An electron and a repulsive charge in a spherical cavity with a Robin wall: local-energy bounds

In effective atomic units, H = −½∇² + 1/r acts in the 3D continuum region r < 1, with ∂ψ/∂r = −0.25ψ at r = 1. Bound E, the lowest level with ℓ = 1, from both sides. Levels are counted within that sector.

Bounds, including intermediate ones, are rounded outwards (lower ones down, upper ones up). Gaps and shortfalls come from the printed numbers.

Since 1/r ≥ 1, and the lowest level without it is at least 2.613, E ≥ 3.613.

Put r = x and write the radial function as r f(x). On 0 < x < 1,
  Hf = [−x f″ − 4f′ + 2f]/(2x).
The boundary condition is f′(1) = −(5/4)f(1). If f > 0 inside, E lies between the extremes of the local energy e = Hf/f (Barta). For e to stay finite, f needs f′(0) = ½f(0) (the cusp).

For f = a₀ + a₁x + a₂x² that means a₀ − 2a₁ = 0 and 5a₀ + 9a₁ + 13a₂ = 0, so f = 26 + 13x − 19x². Then e = (108 − 19x)/(26 + 13x − 19x²), which is least near x = 0.48 and greatest at x = 1, so 3.548 ≤ E ≤ 4.45.

Degree 4 allows:
  f = 22 + 11x − 15x² − 7x³ + 5x⁴,
  f′ = 11 − 30x − 21x² + 20x³,
  f″ = −30 − 42x + 60x²,
  2x·Hf = 172x + 96x² − 154x³ + 10x⁴,
  e = (86 + 48x − 77x² + 5x³)/(22 + 11x − 15x² − 7x³ + 5x⁴).
Expand both polynomials in x^j(1 − x)^(4 − j):
j | numerator | denominator | ratio
0 | 86 | 22 | 3.909
1 | 392 | 99 | 3.960
2 | 583 | 150 | 3.887
3 | 339 | 84 | 4.036
4 | 62 | 16 | 3.875
The denominators are positive, so f has no other zero and e is a weighted mean of the ratios. Rows 4 and 3 prove 3.875 ≤ E ≤ 4.036. Subdivision sharpens that to 3.875 ≤ E ≤ 3.953, with e least at x = 1.

Degree 6 does better:
  f = 258 + 129x − 177x² − 77x³ + 46x⁴ + 17x⁵ − 8x⁶,
  f′ = 129 − 354x − 231x² + 184x³ + 85x⁴ − 48x⁵,
  f″ = −354 − 462x + 552x² + 340x³ − 240x⁴,
  2x·Hf = 2028x + 1032x² − 1442x³ − 588x⁴ + 466x⁵ − 16x⁶,
  e = (1014 + 516x − 721x² − 294x³ + 233x⁴ − 8x⁵)/(258 + 129x − 177x² − 77x³ + 46x⁴ + 17x⁵ − 8x⁶).
Expand both polynomials in x^j(1 − x)^(6 − j):
j | numerator | denominator | ratio
0 | 1014 | 258 | 3.93023
1 | 6600 | 1677 | 3.93560
2 | 17069 | 4338 | 3.93476
3 | 22262 | 5665 | 3.92974
4 | 15395 | 3913 | 3.93432
5 | 5356 | 1363 | 3.92957
6 | 740 | 188 | 3.93617
Rows 5 and 6, rounded outwards, prove 3.92956 ≤ E ≤ 3.93618.

The next level in the sector is Δ ≈ 16.1 higher. Polynomials fitted to flatten e about a numerical solution's energy, checked exactly, give:
degree | lower | upper | gap/Δ | seconds
4 | 3.909 | 3.944 | 0.0022 | 0.007
6 | 3.93299 | 3.93341 | 2.6e-5 | 0.008
8 | 3.9331883 | 3.9331911 | 1.7e-7 | 0.01

At E ≈ 3.933 the eigenfunction's series begins 1 + 0.5x − 0.687x² − 0.295x³ + 0.172x⁴ + 0.0666x⁵, and f/258 begins 1 + 0.5x − 0.686x² − 0.298x³ + 0.178x⁴ + 0.0659x⁵. The printed f of degree 6 has ⟨r⟩ ≈ 0.8024, against 0.8023 for the eigenfunction (both uncertified). Its bounds are 4.1e-4 Δ apart, while its mean energy is only 1.7e-9 Δ above E (from unrounded values). The comparison bound falls short of the best upper bound by 0.020 Δ (potential's minimum).

The sector's lowest level of H + gr² is concave in g, with slope ⟨r²⟩. Local-energy bounds put it above 3.999857 at g = 0.1, above 3.866465 at g = −0.1 and below 3.933190 at g = 0. The two chords give 0.66667 ≤ ⟨r²⟩ ≤ 0.66725.